6 repelling beads joined by 6 springs

Classical beads a to f move in three dimensions. Each of the springs ab, bc, bf, cd, de, df has the energy r²/2, and each of the 15 pairs of beads adds 1/r², r being their distance. Springs can cross. Enclose the lowest energy E₀.

Bounds are rounded outwards (lower ones down, upper ones up), the best c down, and energies in other dimensions up. Gaps come from the printed bounds.

For any w > 0, 1/r² ≥ m(w) − wr²/2 with m = √(2w), and equality at w = 2/r⁴. Giving each pair a weight w leaves Σ m(w) plus a quadratic form in the positions, with the matrix Ω = L − L(w), where L is the springs' graph Laplacian and L(w) that of the weights. So Ω ⪰ 0 proves E₀ ≥ Σ m(w).

Equal weights. The degrees are 1, 3, 2, 3, 1, 2, and det(λ − L) = λ(λ − 2)(λ² − 4λ + 2)(λ² − 6λ + 6). Its lowest nonzero root, 0.5858, must cover the eigenvalue 6w of L(w), so w = 0.09763 (rounded down) and E₀ ≥ 6.62.

Paths. There are 6, 6, 2, 1 pairs at graph distances D = 1, 2, 3, 4. Try w = c/D⁴. By Cauchy–Schwarz a pair's r² is at most D times the sum of r² along a shortest path, so it loads each spring there by c/D³, shared equally among such paths. The loads, divided by c, are
ab de: 1 + 2/8 + 1/27 + 1/64 = 1.3027
bc bf cd df: 1 + 2/8 + 1/27 + (1/2)/64 = 1.2948
Loads up to 1 keep Ω ⪰ 0, so c ≈ 0.768. The unrounded c gives m ≈ 1.2391, 0.3098, 0.1377, 0.0774 and E₀ ≥ 9.64. Testing Ω directly allows c = 0.7931, for 9.80.

Free weights. E is convex in the Gram matrix of the beads, so its minimum in 5 dimensions is easy to find, and its unrounded distances give the best w, here rounded down.
pairs | D | r | w | m
ab de | 1 | 1.283 | 0.738 | 1.2149
bc bf cd df | 1 | 1.308 | 0.684 | 1.1696
ac af ce ef | 2 | 2.437 | 0.0566 | 0.3365
bd | 2 | 2.015 | 0.121 | 0.4919
cf | 2 | 1.667 | 0.259 | 0.7197
ad be | 3 | 3.298 | 0.0169 | 0.1838
ae | 4 | 4.581 | 0.00454 | 0.0953
Ω has the diagonal 0.127, 0.756, 0.26, 0.756, 0.127, 0.26, and exact elimination finds only the positive pivots 0.127, 0.217, 0.05, 0.007, 0.0005. So E₀ ≥ 10.1287. Weights of 14 digits (<0.01 s) give 10.131083, and with the best of 150 descents in 3D,
10.131083 ≤ E₀ ≤ 10.131084.

Relative to the upper bound, the gap is 35% with equal weights, 4.8% with paths, 3.3% with the best c and under 0.0001% with free weights. The relaxed optimum spans 2 dimensions (numerically), with Σx² = 12.5, 1.39 along its principal axes. In a ground state the form ½ Σ Ω_ij x_i·x_j of the 14-digit weights can't exceed their gap, 1×10⁻⁶. Past its lowest 3, the eigenvalues of that Ω exceed 0.11, so the squared distances from a plane sum to at most 2×10⁻⁵. In 1D the best found is 12.101.